LiH₃⁵⁺ as a chain with a short middle bond, lowest π state: a lower bound from the local energy of a combination of Slater functions

An electron moves around these fixed nuclei, with positions (x, y, z) in bohr:
  1: charge 3 at (0, 0, −0.43)
  2: charge 1 at (0, 0, 1.91)
  3: charge 1 at (0, 0, 3.71)
  4: charge 1 at (0, 0, 6.05)
E is the lowest level that is odd in x. In atomic units, without the constant repulsion between the nuclei, H = −∇²/2 + V, where V is the sum over the nuclei of −(charge)/(distance from the nucleus). The lowest such state is χ = x times a positive function, as it has no nodes beyond those that its symmetry forces. Since ∇²χ = 0, ∇²(χf) = χΔf, where Δf = ∇²f + 2∇χ·∇f/χ.
A variational calculation with many Gaussians gives E ≈ −1.9294 (computed). The task is to prove a lower bound without a basis set.

Terms that are alike share a coefficient, and are written as sums:
  Σ is over all the nuclei
  Σ_A is over nucleus 1
  Σ_B is over nucleus 2
  Σ_C is over nucleus 3
  Σ_D is over nucleus 4
  Σ_K is over the pair (2, 3), 1.8 apart
  Σ_L is over the pair (1, 2), 2.3 apart
  Σ_M is over the pair (3, 4), 2.3 apart
Inside a sum, a is the electron's distance from the first nucleus and b from the second. So |∇a| = 1 and Δa = 4/a, and c = ∇a·∇b is the cosine of the angle between the directions to the two nuclei. Also r² = x² + y² + z².

For a positive function P, which may have cusps but no kink across a surface, the local energy of φ = χP is
  W = Hφ/φ = V − ΔP/(2P).
For any state ψ of this symmetry, integration by parts gives ⟨ψ|H − W|ψ⟩ = ∫|∇ψ − ψ∇φ/φ|²/2 ≥ 0, so E ≥ inf W (Barta's inequality). If P is a linear combination of fixed functions, W ≥ a given bound is one linear constraint on the coefficients for each point, so the best bound comes from linear programs, and needs no integrals. Only a few constraints are active. Adding a multiple of f to P changes W at the rate ((V − W)f − Δf/2)/P. The sum of these rates, weighted by the active constraints' Lagrange multipliers, is the rate at which the best bound starts to change, so it gives the coefficient's sign. The exception is an f that outgrows P far away, as a negative coefficient would then make P negative. Limits are for ε → 0⁺. Where W diverges, the constraint is that its leading coefficient is not negative, and the rates are those of that coefficient. The rates use the printed coefficients. Multipliers and optimized values are only computed. The multipliers add up to 1, apart from those where W diverges, and negligible ones are left out. “Proved” means that P > 0 and W ≥ the bound were verified for all configurations by interval arithmetic on boxes, with 1/r as a coordinate far away, and with each pole bounded through its coefficient. Proved bounds are rounded down, and the gaps and their percentages come from the bounds and E as printed.

Far away, W tends to −k²/2 if P falls off as exp(−kr), so the bound can only approach E if k ≤ √(−2E) ≈ 1.96. Start with equal orbitals on all the nuclei, P = Σ(exp(−1.8a)). At a nucleus, W has a pole with coefficient 3.6/P minus the charge. For one nucleus of each kind:
  nucleus 1: P ≈ 1.015, coefficient 0.547
  nucleus 2: P ≈ 1.055, coefficient 2.412
  nucleus 3: P ≈ 1.055, coefficient 2.412
  nucleus 4: P ≈ 1.015, coefficient 2.547
No pole is negative, and E ≥ −2.62 is proved, which leaves a gap of 0.69 to the computed E. W is lowest at (0, 0, 0.6), 1.0 from nucleus 1, which is constraint (1).

Each new term comes from a scan of simple ones, with exponents and constants sized from the variational calculation. Every candidate in turn is added, with all the coefficients roughly optimized, and is set aside if that fails or makes them very large. One of the rest is picked by how close its bound comes to the computed E, with a penalty for a long formula. The other candidates shown are sampled afterwards, favouring those that gain, but leaving out any that beat it or nearly tie. Pairs of the candidates shown are tried too, though some may be skipped. A pair is kept only if it looks clearly better than those tried that include the term picked and have no tiny coefficient. The search also tries dropping a term that it added earlier. These tries are reported only when they are adopted.

Round 1. About 120 candidates are tried for a term βf, including these:
  f = Σ_L((a − b)² exp(−0.9a − 0.9b)), Δf = Σ_L((8(a − b)/a − 3.6(a − b)²/a − 8(a − b)/b − 3.6(a − b)²/b + 4(1 − c) + 1.62(1 + c)(a − b)²) exp(−0.9a − 0.9b)).
  f = Σ_M(exp(−1.8b)/(5 + a)), Δf = Σ_M((−7.2/(b(5 + a)) + 3.24/(5 + a) − 4/(a(5 + a)²) + 3.6c/(5 + a)² + 2/(5 + a)³) exp(−1.8b)).
  f = Σ_B(a² exp(−3a)), Δf = Σ_B((10 − 24a + 9a²) exp(−3a)).
  f = z exp(−1.8√(2 + r²))/(2 + r²), Δf = (−12.6z/((2 + r²)√(2 + r²)) − 14z/(2 + r²)² + 3.24r²z/(2 + r²)² + 9r²z/((2 + r²)²√(2 + r²)) + 8r²z/(2 + r²)³) exp(−1.8√(2 + r²)).
  f = Σ_M(b² exp(−1.8a)), Δf = Σ_M((10 − 7.2b²/a + 3.24b² − 7.2bc) exp(−1.8a)). It outgrows P far away, so β ≥ 0.
  f = Σ_B(a² exp(−6a)), Δf = Σ_B((10 − 48a + 36a²) exp(−6a)).
  f = exp(−1.8√(2 + r²)), Δf = (3.24r²/(2 + r²) + 1.8r²/((2 + r²)√(2 + r²)) − 9/√(2 + r²)) exp(−1.8√(2 + r²)).
With all the coefficients optimized again:
  f | rate at (1) | best β | bound
  Σ_L((a − b)² exp(−0.9a − 0.9b)) | −1.7 | −0.33 | −2.27
  Σ_M(exp(−1.8b)/(5 + a)) | −0.000071 | no gain (meaning under about 1% of what is left to gain)
  Σ_B(a² exp(−3a)) | 0.024 | no gain
  z exp(−1.8√(2 + r²))/(2 + r²) | 0.29 | 2.8 | −2.21
  Σ_M(b² exp(−1.8a)) | −0.66 | no gain
  Σ_B(a² exp(−6a)) | −0.011 | −14 | −2.48
  exp(−1.8√(2 + r²)) | 0.25 | 1.7 | −2.32
Keep z exp(−1.8√(2 + r²))/(2 + r²), so that P = Σ(exp(−1.8a)) + βz exp(−1.8√(2 + r²))/(2 + r²).
With β = 3, E ≥ −2.22 is proved, which leaves a gap of 0.29.
At the optimum, the active constraint is:
  (1) (1.5, 0, 0), 1.6 from nucleus 1: multiplier 1

Round 2. About 120 candidates are tried for a term γf, including these:
  f = Σ_L(exp(−1.8b)/(5 + a)), Δf = Σ_L((−7.2/(b(5 + a)) + 3.24/(5 + a) − 4/(a(5 + a)²) + 3.6c/(5 + a)² + 2/(5 + a)³) exp(−1.8b)).
  f = Σ_L(a² exp(−1.8b)), Δf = Σ_L((10 − 7.2a²/b + 3.24a² − 7.2ac) exp(−1.8b)). It outgrows P far away, so γ ≥ 0.
  f = exp(−1.8√(5 + r²)), Δf = (3.24r²/(5 + r²) + 1.8r²/((5 + r²)√(5 + r²)) − 9/√(5 + r²)) exp(−1.8√(5 + r²)).
  f = exp(−1.8√(2 + r²)).
  f = Σ_C(a³ exp(−1.8a)), Δf = Σ_C((18a − 18a² + 3.24a³) exp(−1.8a)). It outgrows P far away, so γ ≥ 0.
With all the coefficients optimized again:
  f | rate at (1) | best γ | bound
  Σ_L(exp(−1.8b)/(5 + a)) | −0.016 | −4.9 | −2.161
  Σ_L(a² exp(−1.8b)) | −0.77 | no gain
  exp(−1.8√(5 + r²)) | 0.057 | 1.6 | −2.174
  exp(−1.8√(2 + r²)) | 0.19 | 1.1 | −2.118
  Σ_C(a³ exp(−1.8a)) | −0.30 | no gain
Keep exp(−1.8√(2 + r²)), so that P = Σ(exp(−1.8a)) + βz exp(−1.8√(2 + r²))/(2 + r²) + γ exp(−1.8√(2 + r²)).
With γ = 1 and β = 3, E ≥ −2.12 is proved, which leaves a gap of 0.19.
At the optimum, the active constraints are:
  (1) (2.4, 0, 1.2), 2.5 from nucleus 2: multiplier 0.7
  (2) (0.87, 0, −0.22), 0.89 from nucleus 1: multiplier 0.19
  (3) (0, 0, 0.09), 0.52 from nucleus 1: multiplier 0.11

Round 3. About 120 candidates are tried for a term δf, including these:
  f = Σ_B(a exp(−6a)), Δf = Σ_B((4/a − 36 + 36a) exp(−6a)).
  f = Σ_K(exp(−1.5a − 1.5b)), Δf = Σ_K((−6/a − 6/b + 4.5 + 4.5c) exp(−1.5a − 1.5b)).
  f = Σ_M(exp(−1.5a − 1.5b)), Δf = Σ_M((−6/a − 6/b + 4.5 + 4.5c) exp(−1.5a − 1.5b)).
  f = Σ_B(a exp(−3a)), Δf = Σ_B((4/a − 18 + 9a) exp(−3a)).
With all the coefficients optimized again:
  f | rates at (1), (2), (3) | weighted sum | best δ | bound
  Σ_B(a exp(−6a)) | −0.00034, −0.00012, −0.00085 | −0.00035 | no gain
  Σ_K(exp(−1.5a − 1.5b)) | −0.010, −0.0013, −0.0037 | −0.0077 | −1.1 | −2.110
  Σ_M(exp(−1.5a − 1.5b)) | −0.00019, −0.0000038, −0.0000086 | −0.00013 | no gain
  Σ_B(a exp(−3a)) | −0.057, −0.028, −0.072 | −0.053 | −1.5 | −2.041
Keep Σ_B(a exp(−3a)), so that P = Σ(exp(−1.8a)) + βz exp(−1.8√(2 + r²))/(2 + r²) + γ exp(−1.8√(2 + r²)) + δ Σ_B(a exp(−3a)).
With δ = −1.5, γ = 1.1 and β = 2, E ≥ −2.042 is proved, which leaves a gap of 0.11.
At the optimum, the active constraints are:
  (1) (0.86, 0, −0.15), 0.90 from nucleus 1: multiplier 0.65
  (2) (0.73, 0, 1.07), 1.1 from nucleus 2: multiplier 0.18
  (3) (2.4, 0, 0.8), 2.6 from nucleus 2: multiplier 0.13
  (4) (0, 0, 0.12), 0.55 from nucleus 1: multiplier 0.04

Round 4. So far k = 1.8. Try other values in P = Σ(exp(−ka)) + βz exp(−k√(2 + r²))/(2 + r²) + γ exp(−k√(2 + r²)) + δ Σ_B(a exp(−3a)), optimizing the coefficients for each:
  k = 1.4: −2.343
  k = 1.5: −2.258
  k = 1.7: −2.105
  k = 1.8: −2.041
  k = 1.9: −2.129
So k stays at 1.8.

Round 5. About 120 candidates are tried for a term ηf, including these:
  f = Σ_C(exp(−1.8a)), Δf = Σ_C((3.24 − 7.2/a) exp(−1.8a)).
  f = Σ_L(exp(−1.8a − 0.9b)), Δf = Σ_L((−7.2/a − 3.6/b + 4.05 + 3.24c) exp(−1.8a − 0.9b)).
  f = Σ_M((a − b)² exp(−0.9a − 0.9b)), Δf = Σ_M((8(a − b)/a − 3.6(a − b)²/a − 8(a − b)/b − 3.6(a − b)²/b + 4(1 − c) + 1.62(1 + c)(a − b)²) exp(−0.9a − 0.9b)).
  f = z² exp(−1.8√(2 + r²))/(2 + r²), Δf = (2/(2 + r²) − 16.2z²/((2 + r²)√(2 + r²)) − 18z²/(2 + r²)² + 3.24r²z²/(2 + r²)² + 9r²z²/((2 + r²)²√(2 + r²)) + 8r²z²/(2 + r²)³) exp(−1.8√(2 + r²)).
  f = Σ_A(exp(−1.8a)), Δf = Σ_A((3.24 − 7.2/a) exp(−1.8a)).
  f = Σ_M((a + b)² exp(−0.9a − 0.9b)), Δf = Σ_M((8(a + b)/a − 3.6(a + b)²/a + 8(a + b)/b − 3.6(a + b)²/b + 4(1 + c) − 7.2(1 + c)(a + b) + 1.62(1 + c)(a + b)²) exp(−0.9a − 0.9b)). It outgrows P far away, so η ≥ 0.
With all the coefficients optimized again:
  f | rates at (1), (2), (3), (4) | weighted sum | best η | bound
  Σ_C(exp(−1.8a)) | −0.0088, −0.059, −0.027, −0.016 | −0.020 | −0.91 | −2.024
  Σ_L(exp(−1.8a − 0.9b)) | 0.050, 0.11, −0.028, 0.41 | 0.065 | 0.56 | −2.030
  Σ_M((a − b)² exp(−0.9a − 0.9b)) | −0.0059, −0.040, −0.017, −0.011 | −0.014 | −1.1 | −2.026
  z² exp(−1.8√(2 + r²))/(2 + r²) | −0.063, 0.12, −0.0066, −0.071 | −0.023 | −0.21 | −2.039
  Σ_A(exp(−1.8a)) | 0.17, −0.18, −0.059, 0.38 | 0.086 | 0.26 | −2.033
  Σ_M((a + b)² exp(−0.9a − 0.9b)) | −0.10, −0.37, −0.13, −0.16 | −0.15 | no gain
Keep Σ_C(exp(−1.8a)), so that P = Σ(exp(−1.8a)) + βz exp(−1.8√(2 + r²))/(2 + r²) + γ exp(−1.8√(2 + r²)) + δ Σ_B(a exp(−3a)) + η Σ_C(exp(−1.8a)).
With η = −0.9, δ = −1.5, γ = 1 and β = 1.7, E ≥ −2.027 is proved, which leaves a gap of 0.098.
At the optimum, the active constraints are:
  (1) (0.88, 0, −0.13), 0.93 from nucleus 1: multiplier 0.79
  (2) (0.5, 0, 1), 1.0 from nucleus 2: multiplier 0.15
  (3) (2.3, 0, 3.9), 2.3 from nucleus 3: multiplier 0.03
  (4) (0, 0, 0.14), 0.57 from nucleus 1: multiplier 0.03

Round 6. About 120 candidates are tried for a term ζf, including these:
  f = Σ_D(a² exp(−1.8a)), Δf = Σ_D((10 − 14.4a + 3.24a²) exp(−1.8a)). It outgrows P far away, so ζ ≥ 0.
  f = Σ_L(exp(−1.8a − 0.9b)).
  f = Σ_K((a − b)² exp(−0.9a − 0.9b)), Δf = Σ_K((8(a − b)/a − 3.6(a − b)²/a − 8(a − b)/b − 3.6(a − b)²/b + 4(1 − c) + 1.62(1 + c)(a − b)²) exp(−0.9a − 0.9b)).
  f = Σ_L(exp(−1.5a − 1.5b)), Δf = Σ_L((−6/a − 6/b + 4.5 + 4.5c) exp(−1.5a − 1.5b)).
  f = Σ_K(ab exp(−1.5a − 1.5b)), Δf = Σ_K((4a/b + 4b/a − 9a − 9b + 2c + 4.5ab − 3ac − 3bc + 4.5abc) exp(−1.5a − 1.5b)).
  f = Σ_D(a² exp(−3a)), Δf = Σ_D((10 − 24a + 9a²) exp(−3a)).
  f = Σ_L(exp(−1.8a)/(1 + b)), Δf = Σ_L((−7.2/(a(1 + b)) + 3.24/(1 + b) − 4/(b(1 + b)²) + 3.6c/(1 + b)² + 2/(1 + b)³) exp(−1.8a)).
With all the coefficients optimized again:
  f | rates at (1), (2), (3), (4) | weighted sum | best ζ | bound
  Σ_D(a² exp(−1.8a)) | −0.0055, −0.025, 1.9, −0.0085 | 0.049 | no gain
  Σ_L(exp(−1.8a − 0.9b)) | 0.048, 0.21, −0.0020, 0.41 | 0.082 | 0.67 | −2.0065
  Σ_K((a − b)² exp(−0.9a − 0.9b)) | −0.091, 0.32, 0.044, −0.21 | −0.029 | −0.099 | −2.0224
  Σ_L(exp(−1.5a − 1.5b)) | 0.0030, 0.27, −0.0018, 0.17 | 0.048 | 1.0 | −2.0055
  Σ_K(ab exp(−1.5a − 1.5b)) | −0.010, −0.021, −0.023, −0.021 | −0.012 | −0.31 | −2.0212
  Σ_D(a² exp(−3a)) | −0.0000055, −0.00011, −0.074, −0.000010 | −0.0022 | no gain
  Σ_L(exp(−1.8a)/(1 + b)) | 0.077, 0.086, −0.0035, 0.37 | 0.085 | 0.51 | −2.0083
Keep Σ_L(exp(−1.5a − 1.5b)), so that P = Σ(exp(−1.8a)) + βz exp(−1.8√(2 + r²))/(2 + r²) + γ exp(−1.8√(2 + r²)) + δ Σ_B(a exp(−3a)) + η Σ_C(exp(−1.8a)) + ζ Σ_L(exp(−1.5a − 1.5b)).
With ζ = 1, η = −0.88, δ = −1.87, γ = 1.5 and β = 1, E ≥ −2.007 is proved, which leaves a gap of 0.078.
At the optimum, the active constraints are:
  (1) (2.3, 0, 0.6), 2.5 from nucleus 1: multiplier 0.545
  (2) (0.68, 0, −0.18), 0.72 from nucleus 1: multiplier 0.24
  (3) (3.1, 0, 3.8), 3.1 from nucleus 3: multiplier 0.11
  (4) (0.93, 0, 1.36), 1.1 from nucleus 2: multiplier 0.1
  (5) (0.3, 0, 2.8), 0.94 from nucleus 2: multiplier 0.005

Round 7. About 120 candidates are tried for a term κf, including these:
  f = Σ_K(exp(−1.44a − 0.36b)), Δf = Σ_K((−5.76/a − 1.44/b + 0.1296(17 + 8c)) exp(−1.44a − 0.36b)).
  f = Σ_K(exp(−0.36a − 1.44b)), Δf = Σ_K((−1.44/a − 5.76/b + 0.1296(17 + 8c)) exp(−0.36a − 1.44b)).
  f = z exp(−1.8√(5 + r²))/(5 + r²), Δf = (−12.6z/((5 + r²)√(5 + r²)) − 14z/(5 + r²)² + 3.24r²z/(5 + r²)² + 9r²z/((5 + r²)²√(5 + r²)) + 8r²z/(5 + r²)³) exp(−1.8√(5 + r²)).
  f = Σ_B(a exp(−6a)).
With all the coefficients optimized again:
  f | rates at (1), (2), (3), (4), (5) | weighted sum | best κ | bound
  Σ_K(exp(−1.44a − 0.36b)) | −0.055, −0.084, 0.028, 0.26, 2.9 | −0.0066 | no gain
  Σ_K(exp(−0.36a − 1.44b)) | −0.0279, −0.0144, 0.153, −0.0932, 2.72 | 0.0024 | no gain
  z exp(−1.8√(5 + r²))/(5 + r²) | 0.0044, −0.00073, −0.00043, 0.0073, −0.0029 | 0.0029 | 12 | −1.991
  Σ_B(a exp(−6a)) | −0.00013, −0.00014, −0.0000052, −0.049, −0.072 | −0.0054 | −2.3 | −1.997
Keep z exp(−1.8√(5 + r²))/(5 + r²), so that P = Σ(exp(−1.8a)) + βz exp(−1.8√(2 + r²))/(2 + r²) + γ exp(−1.8√(2 + r²)) + δ Σ_B(a exp(−3a)) + η Σ_C(exp(−1.8a)) + ζ Σ_L(exp(−1.5a − 1.5b)) + κz exp(−1.8√(5 + r²))/(5 + r²).
With κ = 12, ζ = 1.5, η = −0.6, δ = −1.9, γ = 1.6 and β = −1.2, E ≥ −1.993 is proved, which leaves a gap of 0.064.

In all, P = Σ(exp(−1.8a)) − 1.2z exp(−1.8√(2 + r²))/(2 + r²) + 1.6 exp(−1.8√(2 + r²)) − 1.9 Σ_B(a exp(−3a)) − 0.6 Σ_C(exp(−1.8a)) + 1.5 Σ_L(exp(−1.5a − 1.5b)) + 12z exp(−1.8√(5 + r²))/(5 + r²)
gives E ≥ −1.993. The gap is 3.3% of the binding energy, −E.